Zero-point isotope shift between ¹³⁷Ba³¹P and ¹³⁸Ba³¹P

The ²Π state of ¹³⁷Ba³¹P, not rotating and with electron spin ignored, is modelled in cm⁻¹ on the whole line by

H = −1.127886 d²/dx² + V, V = 18650y² + 2000y³ − 1600y⁴ − 2200y⁵, y = 1 − e⁻ˣ < 1.

Here x = 1.3(r − 2.742) for a bond length r in Å, and the reduced mass 25.25911 u gives the kinetic coefficient K = 1.127886. V was fitted to B3LYP/def2-TZVPP energies from 2.49 to 3.11 Å (rms error 0.8 cm⁻¹ about its unrounded minimum) and made to keep a single well outside that range; the rounded numbers define H.

For ¹³⁸Ba³¹P (reduced mass 25.29293 u) V is the same and K = 1.126378. With E(K) the lowest eigenvalue, bound Δ = E(1.127886) − E(1.126378), and the rms spread of r in ¹³⁷Ba³¹P. All claims are about this model, not about experiment.

Bounds, including derived ones and any figure marked "at least", are rounded outwards (lower ones down, upper ones up). Percentages of Δ come from the printed bounds, and ⟨V⟩ is the printed upper bound less the kinetic energy.

Sturm's theorem gives V ≥ 16850y², a Morse curve, so at each K used below

E(K) ≥ √(16850K) − K/4.

This is 137.57 for ¹³⁷Ba³¹P and 137.48 for ¹³⁸Ba³¹P. The state exp(−px − be⁻ˣ) has kinetic energy Kp/2. For ¹³⁷Ba³¹P, p = 127.98 and b = 128.4 give 72.17343 and ⟨V⟩ ≈ 72.53071, so E ≤ 144.70414, with energy variance 1.386. For ¹³⁸Ba³¹P, p = 128.08 and b = 128.5 give 72.13325 and ⟨V⟩ ≈ 72.47434, so E ≤ 144.60759, with energy variance 1.385. From V ≥ 16800y², the next levels are at least 410.4 and 410.1. Temple's inequality subtracts 1.386/265.70 and 1.385/265.49, leaving the lower bounds 144.69891 and 144.60236.

Subtracting gives −8 ≤ Δ ≤ 8 with the Morse bound, which does not even fix the sign. But H is linear in K, so E(K) is concave, and the slope Δ/0.001508 lies between those of chords reaching a distance h further out on either side, to fictitious masses. Errors in E are then multiplied by 0.001508/h, while curvature costs more as h grows. With h = 0.6, the Morse formula gives E(1.727886) ≥ 170.19 and E(0.526378) ≥ 94.04, so

(170.19 − 144.70414)/0.6 ≤ Δ/0.001508 ≤ (144.60759 − 94.04)/0.6, or 0.064 ≤ Δ ≤ 0.128.

The table repeats this with three grades of bound on E, each also calculated at the fictitious masses. The last multiplies the trial state by a sextic in y (5 ms per mass), which gives [144.7025699, 144.7025700] and [144.6060241, 144.6060242] for the two real ones.

Δ from | Morse | Temple | Temple, 7 functions
subtraction | [−8, 8] | [0.091, 0.102] | [0.0965457, 0.0965459]
h = 0.6 | [0.064, 0.128] | [0.086, 0.115] | [0.086, 0.115]
h = 0.2 | [0.03, 0.16] | [0.0925, 0.1014] | [0.0925, 0.1014]
h = 0.05 | [−0.13, 0.31] | [0.0952, 0.0979] | [0.0954, 0.0977]
h = 0.01 | [−1.0, 1.2] | [0.0954, 0.0976] | [0.09629, 0.09680]
h = 0.002 | [−6, 6] | [0.0925, 0.1006] | [0.09647, 0.09663]

With the Morse bound, chords at h = 0.6 narrow the width from 16600% of Δ to 66%. With Temple's, chords at h = 0.01 narrow the width from 11% of Δ to 2.3%. With 7 functions, subtraction (0.00021% of Δ) beats the best chords (0.17%, at h = 0.002). The table's best ends give 0.0965457 ≤ Δ ≤ 0.0965459 cm⁻¹. The harmonic rule √18650·(√1.127886 − √1.126378) = 0.0969892 is too high by at least 0.00044; less the Morse term 0.001508/4 it is 0.0966122, too high by at least 6.6×10⁻⁵.

The slope dE/dK is ⟨−d²/dx²⟩. Chords to K = 1.127886 ± 0.001, with 11 functions, put it between 63.986 and 64.016, so Heisenberg's inequality gives Var x ≥ 1/(4·64.016). In the other direction, the sum rule Σₙ(Eₙ − E₀)|x₀ₙ|² = 1.127886 gives Var x ≤ 1.127886/(E₁ − E₀). From V ≥ 16800y², E₂ ≥ 681, and Lehmann's method with 10 functions proves E₁ − E₀ ≥ 287.835. Dividing by the scale 1.3 Å⁻¹, the rms spread of r in ¹³⁷Ba³¹P lies in [4.8070, 4.8153] pm. A grid solution has 4.8114 pm, with 0.32% of the sum rule beyond n = 1 (both uncertified). The harmonic value 4.7967 pm is too low by at least 0.010 pm.

Gaps and ratios use the printed bounds unless stated. Intermediate decimals and uncertified values are each rounded from full precision.